Bottom of the lowest band, from local energies, in a centred rectangular lattice with plane group cm

A particle in the infinite continuum has H = −∇² + V, where

V = C₁ − C₂
C₁ = cos x sin y
C₂ = sin 2y

The coordinates are the phases bᵢ·r of the conventional cell's reciprocal basis, so ∇² = ∂x² + 0.5∂y², with energies in units of ħ²b₁²/2m. Reciprocal vectors G = (h, j) have integer entries with h + j even, and |G|² = h² + 0.5j². Bound the least energy E₀, which is measured from V's mean.

Bounds are rounded outwards (lower ones down, upper ones up). Percentages come from the printed numbers.

Term by term V ≥ −(1×1 + 1×1) = −2, and subdividing the cell proves V ≥ v = −1.77. To improve on E₀ ≥ −1.77, write H = (∇ + ∇S)†·(∇ + ∇S) + ε, with S real and periodic. Here ε = V + ∇²S − |∇S|² is the local energy of exp(−S). The first term is nonnegative and annihilates exp(−S), so min ε ≤ E₀ ≤ max ε (Barta).

Build S from C₁ and C₂. Each symmetrized wave C below has −∇²C = tC, so its coefficient in ∇Cᵢ·∇Cⱼ is that in CᵢCⱼ times (tᵢ + tⱼ − t)/2.

wave | t | size at most
C₁ | 1.5 | 1
C₂ | 2 | 1
C₃ = cos x cos y | 1.5 | 1
C₄ = cos 2y | 2 | 1
C₅ = cos 2x | 4 | 1
C₆ = cos x cos 3y | 5.5 | 1
C₇ = cos 2x cos 2y | 6 | 1
C₈ = cos 4y | 8 | 1

C₁² = 1/4 − (1/4) C₄ + (1/4) C₅ − (1/4) C₇, so |∇C₁|² = 3/8 − (1/8) C₄ − (1/8) C₅ + (3/8) C₇
C₁C₂ = (1/2) C₃ − (1/2) C₆, so ∇C₁·∇C₂ = (1/2) C₃ + (1/2) C₆
C₂² = 1/2 − (1/2) C₈, so |∇C₂|² = 1 + C₈

For S = s₁C₁ + s₂C₂, ε has mean −0.375 s₁² − s₂², and its terms include C₁ times 1 − 1.5 s₁ and C₂ times −1 − 2 s₂.

The coefficients 2/3 and −0.5 would make ∇²S cancel V. Tuned for a term-by-term estimate, S = 0.5 C₁ − 0.25 C₂ gives
ε = −0.15625 + 0.25 C₁ − 0.5 C₂ + 0.125 C₃ + 0.03125 C₄ + 0.03125 C₅ + 0.125 C₆ − 0.09375 C₇ − 0.0625 C₈.
The waves add up to at most 1.2188 in size, so E₀ ≥ −1.376.

Tuned for the true minimum, S = 0.36 C₁ − 0.35 C₂ gives
ε = −0.1711 + 0.46 C₁ − 0.3 C₂ + 0.126 C₃ + 0.0162 C₄ + 0.0162 C₅ + 0.126 C₆ − 0.0486 C₇ − 0.1225 C₈.
At (0, 3π/2), ε ≈ −0.705, and subdivision proves −0.733 ≤ ε ≤ 0.66 everywhere.

Since min ε is concave in S, it can be maximized numerically, and then proved by subdivision. The listed waves join S in order of their terms' sizes in the last ε above. The shortfall is measured from the upper end of −0.3988 ≤ E₀ ≤ −0.3987, which Ritz's method and a Schur complement give in 485 fully symmetric functions (the ground state is positive, so it has that symmetry).

waves in S | rounded coefficients of C₁, C₂ | E₀ ≥ | relative shortfall | time
C₁ and C₂ | 0.36, −0.34 | −0.733 | 84% | 23 ms
+ C₃, C₆ | 0.49, −0.34 | −0.620 | 56% | 43 ms
+ C₄, C₅, C₇, C₈ | 0.54, −0.41 | −0.479 | 20% | 29 ms
+ 8 more from the previous row's ε | 0.57, −0.44 | −0.441 | 11% | 0.1 s
+ 16 more from the previous row's ε | 0.61, −0.44 | −0.426 | 6.8% | 0.3 s

Second-order perturbation theory gives −1²×(1/4)/1.5 − 1²×(1/2)/2 ≈ −0.4167, which is provably too low, by about 4.5% of |E₀|.

Scale V by λ, and compare the first row's bound and relative shortfall with those of the Schur complement on the 5 functions of least t, which lowers λV among the rest to a floor proved afresh for each λ. Barta's bounds use the unrounded coefficients.

λ | E₀ at most | floor of λV | rounded coefficients in S | Barta | Schur
0.25 | −0.0259968 | −0.441 | 0.14, −0.12 | −0.0760 (192%) | −0.0260047 (0.030%)
1 | −0.3987 | −1.77 | 0.36, −0.34 | −0.733 (84%) | −0.4058 (1.8%)
4 | −3.85 | −7.05 | 0.82, −0.81 | −4.61 (20%) | −4.85 (26%)
16 | −21.5 | −28.2 | 1.7, −1.7 | −22.9 (6.5%) | −29.9 (39%)

Barta's bound is the higher only at λ = 4 and 16.